Weighted cluster bounds for the ionic Hubbard model on the kagome strip at n = 2/5

Spin-½ electrons move on an infinite one-dimensional lattice with sites A, B, C, D and E in each cell. Each cell's bonds, with the far end's cell offset in brackets, are of three types:
  α (spokes): A–B, A–C, A–D, A–E, with t = 1
  β (edges): B–D, C–E, with t = 0.5
  γ (edges): D–B(1), E–C(1), with t = 0.5
Coordination numbers are 4 for A, and 3 for B, C, D and E.

  H = −Σ_bonds t T_ij + Σ_sites [U d_i + ε n_i],

with T_ij = Σ_σ (c†_iσ c_jσ + h.c.), n_i = n_i↑ + n_i↓ and d_i = n_i↑ n_i↓. Here U = 3; ε = −1 on A; ε = 1 on B, C, D and E. There are n = 2/5 electrons per site, or 2 per cell, and e is the ground-state energy per site. How well do clusters of 2 to 8 sites, and stars, bound e from below?

Bounds are rounded outwards (lower ones down, upper ones up), and levels are rounded down unless marked “about”. Unless stated otherwise, gaps and percentages come from the printed numbers.

Single bonds. Sharing each site's terms equally among its bonds writes H − μ Σ n_i, with μ = −2, as a sum of two-site operators h.
  α, 4 per cell (1 = A, 2 = B): h = −T_12 + 0.75 d_1 + d_2 + 0.25 n_1 + n_2. With N = 0 to 4 electrons the lowest levels are 0, 0.625 − 0.125√73 ≥ −0.4431, −0.4805, 2.75 − 0.5√5 ≥ 1.6319 and 4.25.
  β, 2 per cell (1 = B, 2 = D): h = −0.5 T_12 + (d_1 + d_2) + (n_1 + n_2). The levels are 0, 0.5, 2.5 − 0.5√5 ≥ 1.3819, 3.5 and 6.
  γ, 2 per cell (1 = D, 2 = B): the same h as β.
A cell has ⟨Σ n_i⟩ = 2, so e ≥ [4 × (−0.4805) + 2 × (0) + 2 × (0) − 2 × 2]/5 = −1.1844.

Stars. Give each site its own terms and half of each of its bonds. Its neighbours then enter through a single orbital 2, with hopping ½√(Σt²).
  A: Σt² = 4 × 1², so h = −T_12 + 3 d_1 − n_1, with lowest levels 0, −0.5 − 0.5√5 ≥ −1.6181, −1 − √2 ≥ −2.4143, −√2 ≥ −1.4143 and 1 for N = 0 to 4.
  B, C, D and E: Σt² = 1² + 2 × 0.5², so h = −√0.375 T_12 + 3 d_1 + n_1, with lowest levels 0, 0.5 − 0.25√10 ≥ −0.2906, −0.5357, 3 − 0.25√70 ≥ 0.9083 and 5 for N = 0 to 4.
So e ≥ [−2.4143 + 4 × (−0.5357)]/5 ≥ −0.9115.

Upper bounds come from trial states. Uncorrelated sites, filled at random so as to minimize just the on-site terms, have energy 0. A Hartree–Fock state with no appreciable local spins and about equal densities on equivalent sites gives e ≤ −0.72545. Matrix-product states of bond dimension 16 and 40 give e ≤ −0.75422 and −0.75424. A gap is the distance from a lower bound to −0.75424, relative to the energy 0.75424 gained over the uncorrelated sites.

Anderson's clusters. Averaging a ground state over the lattice's symmetries keeps its energy and gives equivalent terms equal means. The equivalent sites are B ~ C ~ D ~ E. So if a cluster operator h has the same total coefficient, for each type of term, as one cell of H − μ Σ n_i, then 5e − 2μ = ⟨h⟩, which is at least the lowest level λ of h over all sectors of particle number and Sᶻ. Each bound has its own best μ, and a cluster's means refer to a mixture of the lowest states of h with the right density. Several clusters (I, II, …) may share h, and then their λ add. In equal sharing, each of them counts once for every symmetric copy that it has per cell. The table gives the lower bound on e when each total is shared equally, and when the shares are optimized. Sites are named by position, so B1 is site B of cell 1.
row | sites | shape | bonds | largest sector | equal weights | optimized | gap | seconds
(a) | A0 B0 D0; A0 D0 B1 | triangle; path | 2α 1β; 1α 1γ | 9 | −1.04031 | −0.85698 | 14% | <0.1
(b) | A0 B0 D0; B0 D0 B1 | triangle; path | 2α 1β; 1β 1γ | 9 | −1.14923 | −0.85762 | 14% | <0.1
(c) | A0 B0 D0 B1 | triangle, one dangling site | 2α 1β 1γ | 36 | −0.97524 | −0.84913 | 13% | <0.1
(d) | A0 B0 D0 E0 B1 | triangle, two dangling sites | 3α 1β 1γ | 100 | −0.93003 | −0.84330 | 12% | 0.2
(e) | D0 A1 B1 D1 B2 | triangle, two dangling sites | 2α 1β 2γ | 100 | −1.15160 | −0.84717 | 12% | 0.1
(f) | A0 B0 C0 D0 E0 B1 | two triangles, one dangling site | 4α 2β 1γ | 400 | −0.80789 | −0.78602 | 4.2% | 0.3
(g) | A0 B0 D0 E0 A1 B1 C1 | triangle, 6-ring | 5α 1β 2γ | 1225 | −0.81746 | −0.78392 | 3.9% | 1
(h) | A0 B0 C0 D0 E0 B1 C1 | two triangles, two dangling sites | 4α 2β 2γ | 1225 | −0.81669 | −0.77523 | 2.8% | 0.8
(i) | A0 B0 C0 D0 E0 A1 B1 C1 | two triangles, 6-ring | 6α 2β 2γ | 4900 | −0.77017 | −0.76249 | 1.1% | 6
(j) | D0 E0 A1 B1 C1 D1 E1 B2 | two triangles, three dangling sites | 4α 2β 3γ | 4900 | −0.83354 | −0.76844 | 1.9% | 9
With equal weights (e), (g), (h) and (j) each lose to some smaller cluster.

Number the sites as listed, from 1. Row (a) has bonds α 12 13, β 23 in I and α 12, γ 23 in II. Its optimized weights, at μ = −1.41, round to
  h on I = −3.5(T_12 + T_13)/2 − T_23 + 2.67 d_1 + 9.75(d_2 + d_3)/2 + 0.34 n_1 + 7.01(n_2 + n_3)/2.
  h on II = −0.5 T_12 − T_23 + 0.33 d_1 + 1.74 d_2 + 0.51 d_3 + 0.07 n_1 + 1.73 n_2 + 0.9 n_3.
With 0, 1, 2, … electrons the lowest levels are about 0.00, −1.279, −1.282, 3.79, 9.21, 17.74, 27.12 on I; 0.00, −0.183, −0.187, 0.39, 1.16, 4.04, 7.98 on II. The proved minima give e ≥ [−1.28212 − 0.18653 − 1.41 × 2]/5 = −0.85773. A separate certificate, not shown, has less rounded coefficients, and its own minima over all particle numbers give −0.85698.

Row (d) has bonds α 12 13 14, β 23, γ 35. Its optimized weights, at μ = −0.82, round to
  h = −1.21 T_12 − 1.76 T_13 − 1.03 T_14 − T_23 − T_35 + 3 d_1 + 3.81 d_2 + 6.4 d_3 + 2.04 d_4 − 0.25 d_5 − 0.18 n_1 + 2.14 n_2 + 3.97 n_3 + 0.96 n_4 + 0.21 n_5.
The levels are about 0.00, −1.79, −2.576, −2.49, −2.50, −1.02, 1.73, 5.82, 11.60, 18.24, 29.20. The proved minimum gives e ≥ [−2.57649 − 0.82 × 2]/5 ≥ −0.84330.

Row (f) has bonds α 12 13 14 15, β 24 35, γ 46. Its optimized weights, at μ = −0.08, round to
  h = −0.59 T_12 − 1.69(T_13 + T_15)/2 − 1.72 T_14 − 0.92 T_24 − 0.08 T_35 − T_46 + 3 d_1 + 1.99 d_2 + 3.6(d_3 + d_5)/2 + 6.18 d_4 + 0.23 d_6 − 0.92 n_1 + 0.51 n_2 + 0.52(n_3 + n_5)/2 + 3.02 n_4 + 0.27 n_6.
The levels are about 0.00, −2.37, −3.772, −3.765, −3.64, −3.07, −2.46, −1.05, 0.91, 3.60, 6.70, 12.01, 21.80. The proved minimum gives e ≥ [−3.77172 − 0.08 × 2]/5 ≥ −0.78635. A separate certificate with less rounded coefficients gives −0.78602.

Row (h) has bonds α 12 13 14 15, β 24 35, γ 46 57. In its certificate, at μ = −0.22, h is the sum over rows of the coefficient times the average of the operators.
operators | equal share | mean at equal shares (uncertified) | optimized coefficient, rounded
T_ij on α bonds, total −4:
  T_12, T_13 | 1/2 | 0.95 | −1.26
  T_14, T_15 | 1/2 | 0.97 | −2.74
d_i on B, C, D and E, total 12:
  d_2, d_3 | 1/3 | 0.01 | 3.43
  d_4, d_5 | 1/3 | 0.02 | 8.61
  d_6, d_7 | 1/3 | 0.0002 | −0.04
n_i on B, C, D and E, total 4.88:
  n_2, n_3 | 1/3 | 0.30 | 0.83
  n_4, n_5 | 1/3 | 0.37 | 3.77
  n_6, n_7 | 1/3 | 0.10 | 0.28
The terms that leave no choice add −(T_24 + T_35)/2 − (T_46 + T_57)/2 + 3 d_1 − 0.78 n_1.
The levels are about 0.00, −2.22, −3.436, −3.436, −3.438, −3.33, −3.24, −2.76, −1.75, 0.25, 2.67, 5.62, 9.70, 16.19, 23.20. The proved minimum gives e ≥ [−3.43769 − 0.22 × 2]/5 ≥ −0.77554. A separate certificate with less rounded coefficients gives −0.77523. Equal weights let ⟨n_4⟩ exceed ⟨n_6⟩ by 0.27, and the optimum brings both to about 0.25.

Reweighting (h) gains 0.04146, or 66% of its gap at equal weights. By the unrounded bounds of separate runs, reweighting only n_i gives 79% of that gain, only d_i gives 29% and only T_ij gives under 1%. Reweighting all but n_i gives 29%, all but d_i gives 87% and all but T_ij gives 91%.

The gap 0.02099 of (h) splits among the terms of H by the difference of their uncertified means:
term | coefficient per site | mean in the bound | in the best trial state | part of the gap
T_ij on α bonds | −0.8 | 0.9377 | 0.9609 | −0.019
T_ij on β bonds | −0.2 | 0.4974 | 0.4692 | 0.006
T_ij on γ bonds | −0.2 | 0.2941 | 0.1083 | 0.037
d_i on A | 0.6 | 0.1903 | 0.2109 | 0.012
d_i on B, C, D and E | 2.4 | 0.0065 | 0.0059 | −0.001
n_i on A | −0.2 | 0.9917 | 1.0270 | −0.007
n_i on B, C, D and E | 0.8 | 0.2521 | 0.2433 | −0.007

Result: −0.76249 ≤ e ≤ −0.75424, a gap of 1.1%. The lower bound comes from row (i), by a separate certificate that is not shown. The best mean-field energy found, −0.72545, is too high by 0.02879 to 0.03704.